A lower bound from overlapping impurity models for an acyclic C₁₃H₁₅ non-Kekulé triradical in the Hubbard model

The molecule is C₁₃H₁₅, with the SMILES [CH2]C(=C)C=C(C=C)C=CC=C([CH2])[CH2]. Its 13 carbons, numbered in that order, have one π orbital each, and the 12 bonds are 1–2–3, 4–5–6–7, 8–9–10–11–12, 2–4, 5–8 and 11–13. The Hamiltonian is H = −t Σ hᵢⱼ + U Σ nᵢ↑nᵢ↓, where hᵢⱼ = Σσ (c†ᵢσ cⱼσ + h.c.) hops along a bond. Here t = 1 and U = 4, so energies are in units of t.

We bound E₀, the lowest energy of this finite lattice model with 13 π electrons, by writing H as small impurity models plus free electrons.

Bounds are rounded outwards (lower ones down, upper ones up). Gaps and their percentages come from the printed numbers.

The Hückel levels are ±2.121, ±1.870, ±1.557, ±1.115, ±0.581 and 0 (three times), so 13 free electrons leave an open shell, with three in the three orbitals at 0. The best determinant found, with Sᶻ = 3/2, gives −5.562 and a matrix-product state of bond dimension 320 gives E₀ ≤ −6.670. The difference, 1.108, serves as the correlation energy.

Let P be the spin-summed density matrix of free electrons at a temperature τ. For τ = 1, the best of seven tried for single atoms, the chemical potential is 0.00 and the occupations, each rounded from its full value, are 1.79, 1.73, 1.65, 1.51, 1.28, 1.00 (×3), 0.72, 0.49, 0.35, 0.27 and 0.21. In P, atom i is tied to just one other orbital, its bath fᵢ ∝ Σ Pᵢⱼcⱼ over j ≠ i. Since 4n↑n↓ = 2(n − 1)² + 2(n − 1), we take from H, for each atom, the two-orbital piece 2(nᵢ − 1)² − vΣσ(c†ᵢσfᵢσ + h.c.), with fᵢ normalized. What remains has no interaction, and the lowest energies of all the parts add up to a lower bound, although the fᵢ overlap. A piece's lowest energy is 1 − √(1 + 4v²). Below, fᵢ is row i of 100P, rounded and without its smallest entries, for the first of the equivalent atoms; v is tuned; and the slack is the piece's mean in the symmetry-averaged trial state less its bound.

atoms | fᵢ ∝ | v | energy ≥ | slack
1, 3 | 41c₂ − 3c₅ | 0.34 | −0.2093 | 0.099
2 | 41c₁ + 41c₃ + 38c₄ − 2c₆ − 2c₈ | 1 | −1.2361 | 0.170
4 | 38c₂ + 38c₅ − 3c₇ − 3c₉ | 0.47 | −0.3725 | 0.149
5 | 38c₄ + 38c₆ + 38c₈ − 3c₁ − 3c₃ − 3c₁₀ | 0.76 | −0.8195 | 0.170
6 | 44c₇ + 38c₅ − 2c₂ − 2c₉ | 0.61 | −0.5775 | 0.093
7 | 44c₆ − 3c₄ − 3c₈ | 0.47 | −0.3725 | 0.037
8 | 41c₉ + 38c₅ − 3c₇ − 3c₁₁ − 2c₂ | 0.52 | −0.4428 | 0.142
9 | 41c₈ + 41c₁₀ − 3c₄ − 3c₁₂ − 3c₁₃ − 2c₆ | 0.68 | −0.6881 | 0.116
10 | 41c₉ + 38c₁₁ − 3c₅ | 0.51 | −0.4285 | 0.142
11 | 41c₁₂ + 41c₁₃ + 38c₁₀ − 3c₈ | 0.95 | −1.1471 | 0.160
12, 13 | 41c₁₁ − 3c₉ | 0.36 | −0.2323 | 0.102

The 13 pieces add up to at least −6.9678. H's one-body matrix less theirs has eigenvalues e = ±0.4533, ±0.2331, ±0.0811, ±0.0260, ±0.0014 and 0 (three times), and the remainder is Σ e(n − 1) over those orbitals. With 13 electrons Σ e(n − 1) is at least −1.590, so E₀ ≥ −1.59 − 6.9678 = −8.5578. The 13 pieces' slacks add up to 1.581, which is 84% of the 1.8878 between this and the upper bound.

With P unrounded, τ sets how far the baths reach. A piece can also be a bond with its baths (orthogonalized to it and each other), any one-body terms and tuned shares of U. Each bound is found and verified in about 0.2 s for atoms and 0.8 s for bonds, and gaps are shares of the correlation energy.

τ | neighbours' share of Σ Pᵢⱼ², i ≠ j | E₀ ≥ from 13 atoms | gap | E₀ ≥ from 12 bonds | gap
0.1 | 91% | −9.621 | 266% | −7.818 | 104%
0.2 | 93% | −9.440 | 250% | −7.755 | 98%
0.3 | 95% | −9.153 | 224% | −7.650 | 88%
0.5 | 98% | −8.762 | 189% | −7.434 | 69%
0.7 | 99% | −8.615 | 176% | −7.280 | 55%
1 | 99.6% | −8.559 | 170% | −7.197 | 48%
2 | >99.9% | −8.578 | 172% | −7.293 | 56%

At τ = 1, the 14 connected triples with their baths (up to six orbitals, 23 s) give E₀ ≥ −6.939, a gap of 24%. Without baths, the bounds and gaps are −14.488 (706%) for atoms, −11.448 (431%) for bonds, −8.705 (184%) for triples and −7.374 (64%) for connected sets of four. At best, −6.939 ≤ E₀ ≤ −6.670. At other U, the best of those temperatures give:

U | best determinant | E₀ ≤ | τ | E₀ ≥ from atoms | gap | τ | E₀ ≥ from bonds | gap
0.5 | −13.0549 | −13.1047 | 0.1 | −13.4719 | 737% | 0.1 | −13.2125 | 216%
1 | −11.651 | −11.843 | 0.2 | −12.564 | 376% | 0.3 | −12.086 | 127%
2 | −9.034 | −9.682 | 0.5 | −11.024 | 207% | 0.7 | −10.087 | 63%
8 | −2.945 | −3.831 | 2 | −5.454 | 183% | 2 | −4.269 | 49%